Delsarte–Yudin bounds for 34 particles on the sphere S² with the Riesz repulsion 1/√r

N = 34 classical particles lie on the unit sphere in ℝ³, and r is the chord between two. The energy E sums 1/√r over all 561 pairs, and E₀ is its minimum.

Bounds are rounded outwards (lower ones down, upper ones up). Gaps come from the printed bounds, and shares of the gap are rounded so that they add up.

With t = x·y = 1 − r²/2, a pair has f(t) = 1/(2 − 2t)^(1/4). The zonal polynomials of S² are P₁ = t, P₂ = (3t² − 1)/2, P₃ = (5t³ − 3t)/2, P₄ = (35t⁴ − 30t² + 3)/8, P₅ = (63t⁵ − 70t³ + 15t)/8, P₆ = (231t⁶ − 315t⁴ + 105t² − 5)/16, … By the addition theorem, each structure factor S_k = 1 + (1/17) Σ_pairs P_k(t) is a sum of squares. For h = Σ c_k P_k,
E = 578 c₀ − 17 h(1) + Σ_pairs (f − h) + 17 Σ_(k≥1) c_k S_k,
so E₀ ≥ 578 c₀ − 17 h(1) if h ≤ f and c₁, c₂, … ≥ 0.

Where should h touch f? The uniform moments are ⟨t^j⟩ = 0, 1/3, 0, 1/5, 0, 1/7, 0, 1/9, 0, … If S₁ to S_m vanished, a particle's 33 partners would have Σ t^j = 34⟨t^j⟩ − 1 = −1, 31/3, −1, 29/5, −1, 27/7, −1, 25/9, −1, … up to j = m. Rule m, the Gauss or Radau quadrature for these sums, puts w partners at each root t of a polynomial. As f's derivatives are nonnegative, its Hermite interpolant there is an h ≤ f. Each has c_k ≥ 0, and proves E₀ ≥ 17 Σ w f. The last column is the rule's own 1 + Σ w P_(m+1)(t), which no real configuration can make negative. All entries are calculated from the unrounded t and w.
m | polynomial | t (w) | f(t) | lower bound | S_(m+1)
1 | 33t + 1 | −1/33 (33) | 0.8346 | 468.2 | −15
2 | (t + 1)(24t − 7) | −1 (8.23), 7/24 (24.77) | 0.7071, 0.9166 | 484.9 | −17
3 | 45t² + 3t − 14 | −0.592 (16.41), 0.525 (16.59) | 0.7486, 1.013 | 494.56 | −11
4 | (t + 1)(35t² − 11t − 7) | −1 (3.63), −0.317 (16.77), 0.631 (12.59) | 0.7071, 0.7850, 1.079 | 498.51 | −11
5 | 125t³ + 15t² − 69t − 3 | −0.785 (9.03), −0.043 (14.49), 0.708 (9.48) | 0.7275, 0.8320, 1.144 | 500.96 | −8.1
6 | (t + 1)(385t³ − 105t² − 165t + 21) | −1 (2.01), −0.597 (10.61), 0.122 (12.61), 0.748 (7.77) | 0.7071, 0.7480, 0.8687, 1.187 | 502.067 | −7.6
7 | 315t⁴ + 70t³ − 240t² − 30t + 21 | −0.871 (5.51), −0.384 (10.38), 0.257 (10.59), 0.776 (6.53) | 0.7190, 0.7753, 0.9057, 1.222 | 502.674 | −5.0
8 | (t + 1)(441t⁴ − 56t³ − 294t² + 24t + 21) | −1 (1.22), −0.748 (6.86), −0.244 (9.74), 0.331 (9.25), 0.788 (5.92) | 0.7071, 0.7313, 0.7962, 0.9298, 1.239 | 502.891 | −3.0
9 | 567t⁵ + 315t⁴ − 490t³ − 210t² + 75t + 15 | −0.926 (3.18), −0.628 (6.8), −0.158 (8.83), 0.364 (8.49), 0.792 (5.7) | 0.7138, 0.7445, 0.8106, 0.9416, 1.245 | 502.9497 | 2.0
At m = 10, the rule has a root outside (−1, 1). Rule 9 has S₁₁ = 9.3, S₁₂ = −0.97, S₁₃ = −2.9, S₁₄ = 1.5, S₁₅ = −0.34.

For an explicit h of degree 5, round the nodes to −0.8, −0.8, 0, 0, 0.7, 0.7 (doubled where h is tangent). Calculated unrounded and shown to 5 decimals, f's divided differences are
order 0: 0.72598, 0.72598, 0.8409, 0.8409, 1.13622, 1.13622
order 1: 0.10083, 0.14365, 0.21022, 0.42189, 0.94685
order 2: 0.05352, 0.08322, 0.30238, 0.74994
order 3: 0.03713, 0.1461, 0.63937
order 4: 0.07265, 0.32885
order 5: 0.1708
h = 0.72598 + 0.10083(t + 0.8) + 0.05352(t + 0.8)² + 0.03713(t + 0.8)²t + 0.07265(t + 0.8)²t² + 0.1708(t + 0.8)²t²(t − 0.7)
= 0.8409 + 0.21022t + 0.0829t² + 0.07139t³ + 0.22637t⁴ + 0.1708t⁵
= 0.9138 + 0.32626 P₁ + 0.18462 P₂ + 0.10446 P₃ + 0.05174 P₄ + 0.02169 P₅.
Here f − h = (t + 0.8)²t²(t − 0.7)² f⁽⁶⁾(ξ)/720 ≥ 0, h(1) = 1.6026 and E₀ ≥ 500.9.

Rule 9 violates S₁₂ ≥ 0. Linear programs go further, with h ≤ f proved in interval arithmetic.
degree | k > 9 held at S_k ≈ 0 | nearest shells t (w) with w ≥ 0.01, uncertified | lower bound | next S_k ≤ −0.002 (k ≤ 28) | seconds
12 | 12 | −0.154 (8.76), 0.365 (8.46), 0.792 (5.7) | 502.9506 | S₁₃ = −3.8 | 0.04
13 | 12, 13 | −0.095 (6.74), 0.373 (8.17), 0.793 (5.66) | 502.9569 | S₁₄ = −2.4 | 0.04
14 | 12, 13, 14 | −0.003 (4.16), 0.381 (7.82), 0.793 (5.64) | 502.9612 | S₁₅ = −3.4 | 0.05
15 | 12, 13, 14, 15 | 0.156 (3.16), 0.4 (6.74), 0.794 (5.59) | 502.9669 | S₁₆ = −2.2 | 0.1
28 | 12, 13, 14, 15, 16, 17, 25, 26, 27 | 0.267 (4.63), 0.435 (4.53), 0.795 (5.55) | 502.9714 | – | 0.1

The best of 1000 numerical descents has, numerically, the point group D2, 9 kinds of site and the Delaunay coordinations 5 (×12), 6 (×22), with t from −1 to 0.837. Its verified energy gives 502.9714 ≤ E₀ ≤ 503.0414. Random positions average 528.92, so the correlation energy (the amount that the upper bound saves) is 25.88. Relative to the correlation energy, the gap is 135% at degree 1, 70% at 2, 33% at 3, 18% at 4, 8.0% at 5, 3.8% at 6, 1.4% at 7, 0.58% at 8, 0.35% at 9, 0.35% at 12, 0.33% at 13, 0.31% at 14, 0.29% at 15 and 0.27% at 28.

Of the remaining gap of 0.0700, Σ (f − h) supplies 46.7% (all shares are uncertified, and from unrounded values). Here the trial's pairs are assigned to the relaxed optimum's nearest shell in t, for the first 7 of 10:
r | partners, relaxed | partners, trial | share of gap
0.641 | 5.55 | 5.65 | 44.0%
1.063 | 4.53 | 4.47 | 1.7%
1.211 | 4.63 | 5.06 | 0.2%
1.510 | 6.44 | 5.76 | 0.5%
1.652 | 3.19 | 3.76 | 0.1%
1.798 | 1.53 | 2.12 | under 0.1%
1.831 | 3.68 | 2.12 | under 0.1%
The S_k supply 53.3%, with 14.1% from those that the next table leaves out. Forbidding P_k at degree 28 adds the last column to the relative gap. A 0 means zero within the solvers' tolerance.
k | c_k | relaxed S_k | trial S_k | share of gap | loss
1 | 0.350 | 0 | 0 | 0% | 344%
2 | 0.220 | 0 | 0.00033 | 1.7% | 117%
6 | 0.0315 | 0 | 0.0091 | 6.9% | 6.1%
7 | 0.0154 | 0 | 0.018 | 6.6% | 2.8%
8 | 0.00607 | 0 | 0.062 | 9.2% | 1.0%
9 | 0.00152 | 0 | 0.15 | 5.6% | 0.19%
10 | 0 | 3.6 | 4.4 | 0% | 0
11 | 0 | 5.6 | 3.3 | 0% | 0
12 | 0.000434 | 0 | 0.87 | 9.2% | 0.024%

No slack term can exceed the gap, so a ground state has every r ≥ 0.38 (by interval bounds on the last f − h; the trial's least is 0.572) and S₁ ≤ 0.0700/(17c₁) ≤ 0.012, or |Σx| ≤ 0.64.